Completing the square for a quartic potential on the line

(a) A particle on the line has H = −d²/dx² + V with V = x⁴ − 4|x|³ − |x|/4 (ħ²/2m = 1). E₀ is its lowest energy among odd states. Bound E₀ from below by factorizing H, and from above by a trial state.
(b) As in (a), with V = 2x⁴ − 4|x|³ − |x|/4.
(c) As in (a), with V = 4x⁴ − 4|x|³ − |x|/4.

Bounds are rounded outwards (lower ones down, upper ones up). Gaps, and the percentages by which bounds miss, come from the rounded numbers as printed.

(a) Writing ψ = xf(|x|) makes f a radial function in 3 dimensions, with ∇²f = f″ + 2f′/x and weight x². Below, x stands for |x|.

For real W(x), integrating ‖f′ + Wf‖² by parts gives H = A†A + U, with A = d/dx + W and U = V + div W − W², where div W = W′ + 2W/x (it is enough to treat f that vanish near x = 0). As A†A ≥ 0, E₀ ≥ inf U, and a number lies under U if the difference can be written with no negative term.

With W = ax², U = (1 − a²)x⁴ − 4x³ + (4a − 1/4)x, and inf U is largest near a = 0.0729. For W = x²/10,
  div W = 2x/5 and W² = x⁴/100
  U = 99x⁴/100 − 4x³ + 3x/20
  U + 55/2 = 99x⁴/100 − 4x³ + 3x/20 + 55/2 = x(x − 3)²(99x/100 + 97/50) + (273/100)(x − 577/182)² + 2213/36400 ≥ 0
so E₀ ≥ −55/2 = −27.5.

With W = bx² + ax, U = (1 − b²)x⁴ − (2ab + 4)x³ − a²x² + (4b − 1/4)x + 3a, and inf U is largest near a = −2.82 and b = 1.00. For W = x² − 11x/4,
  div W = 4x − 33/4 and W² = x⁴ − 11x³/2 + 121x²/16
  U = 3x³/2 − 121x²/16 + 15x/4 − 33/4
  U + 197/8 = 3x³/2 − 121x²/16 + 15x/4 + 131/8 = (x − 31/10)²(3x/2 + 2561/1740) + (1849/6960)(x − 623/215)² ≥ 0
so E₀ ≥ −197/8 > −24.63.

Upper bound. The mean energy of any trial state is at least E₀. Take f = φ = x³⁴ e^(−12x), so that f′/φ = 34/x − 12. Averaging over the normalized φ², ⟨xⁿ⁺¹⟩/⟨xⁿ⟩ = (n + 71)/24, so ⟨1/x²⟩ = 96/805, ⟨1/x⟩ = 12/35, ⟨x⟩ = 71/24, ⟨x³⟩ = 5183/192 and ⟨x⁴⟩ = 191771/2304. Then
  kinetic = ⟨144 − 816/x + 1156/x²⟩ = 144 − 9792/35 + 110976/805 = 48/23
  potential = ⟨x⁴ − 4x³ − x/4⟩ = 191771/2304 − 5183/48 − 71/96 = −58717/2304
and E₀ ≤ 48/23 − 58717/2304 < −23.39.

So −24.63 ≤ E₀ ≤ −23.39, a gap of 30% of the height above the bottom of the well (4.16). Numerically (uncertified) E₀ ≈ −23.586. On the same scale the lower bounds −27.50 and −24.63 miss it by 94% and 25%, and the upper by 4.7%. In the numerical state, and for the last W, ⟨A†A⟩ makes up 16% of E₀ + 197/8 and ⟨U + 197/8⟩ the other 84%.

(b) With W = ax², U = (2 − a²)x⁴ − 4x³ + (4a − 1/4)x, and inf U is largest near a = 0.483. For W = x²/2,
  div W = 2x and W² = x⁴/4
  U = 7x⁴/4 − 4x³ + 7x/4
  U + 17/8 = 7x⁴/4 − 4x³ + 7x/4 + 17/8 = (x − 13/8)²(7x²/4 + 27x/16 + 935/1792) + (153/448)(x − 71/48)² ≥ 0
so E₀ ≥ −17/8 > −2.13.

With W = bx² + ax, U = (2 − b²)x⁴ − (2ab + 4)x³ − a²x² + (4b − 1/4)x + 3a, and inf U is largest near a = −0.529 and b = 0.812. For W = 5x²/6 − x/2,
  div W = 10x/3 − 3/2 and W² = 25x⁴/36 − 5x³/6 + x²/4
  U = 47x⁴/36 − 19x³/6 − x²/4 + 37x/12 − 3/2
  U + 5/3 = 47x⁴/36 − 19x³/6 − x²/4 + 37x/12 + 1/6 = x(x − 5/3)²(47x/36 + 32/27) + (2/27)(x − 3/2)² + 13x/972 ≥ 0
so E₀ ≥ −5/3 > −1.67.

Upper bound. The state f = e^(−a²x²/2) has ⟨xⁿ⁺²⟩/⟨xⁿ⟩ = (n + 3)/(2a²) and ⟨x⟩ = 2/(√π·a), and kinetic energy 3a²/2. So ⟨H⟩ = 3a²/2 + 15/(2a⁴) − 16/(√π·a³) − 1/(2√π·a), which has a minimum near a = 0.992, and a = 1 gives E₀ ≤ 3/2 + 15/2 − 16/√π − 1/(2√π) = 9 − 33/(2√π) < −0.30.

So −1.67 ≤ E₀ ≤ −0.30, a gap of 48% of the height above the bottom of the well (2.83). Numerically (uncertified) E₀ ≈ −0.919. On the same scale the lower bounds −2.13 and −1.67 miss it by 43% and 27%, and the upper by 22%. In the numerical state, and for the last W, ⟨A†A⟩ makes up 5% of E₀ + 5/3 and ⟨U + 5/3⟩ the other 95%.

(c) With W = ax, U = 4x⁴ − 4x³ − a²x² − x/4 + 3a, and inf U is largest near a = 1.44. For W = 3x/2,
  div W = 9/2 and W² = 9x²/4
  U = 4x⁴ − 4x³ − 9x²/4 − x/4 + 9/2
  U − 15/8 = 4x⁴ − 4x³ − 9x²/4 − x/4 + 21/8 = (x − 1)²(4x² + 4x + 5/8) + (9/8)(x − 4/3)² ≥ 0
so E₀ ≥ 15/8 > 1.87.

Upper bound. The state f = e^(−a²x²/2) has ⟨xⁿ⁺²⟩/⟨xⁿ⟩ = (n + 3)/(2a²) and ⟨x⟩ = 2/(√π·a), and kinetic energy 3a²/2. So ⟨H⟩ = 3a²/2 + 15/a⁴ − 16/(√π·a³) − 1/(2√π·a), which has a minimum near a = 1.39, and a = 4/3 gives E₀ ≤ 8/3 + 1215/256 − 27/(4√π) − 3/(8√π) < 3.40.

So 1.87 ≤ E₀ ≤ 3.40, a gap of 40% of the height above the bottom of the well (3.79). Numerically (uncertified) E₀ ≈ 3.182. On the same scale the lower bound misses it by 35%, and the upper by 5.8%. In the numerical state, ⟨A†A⟩ makes up 15% of E₀ − 15/8 and ⟨U − 15/8⟩ the other 85%.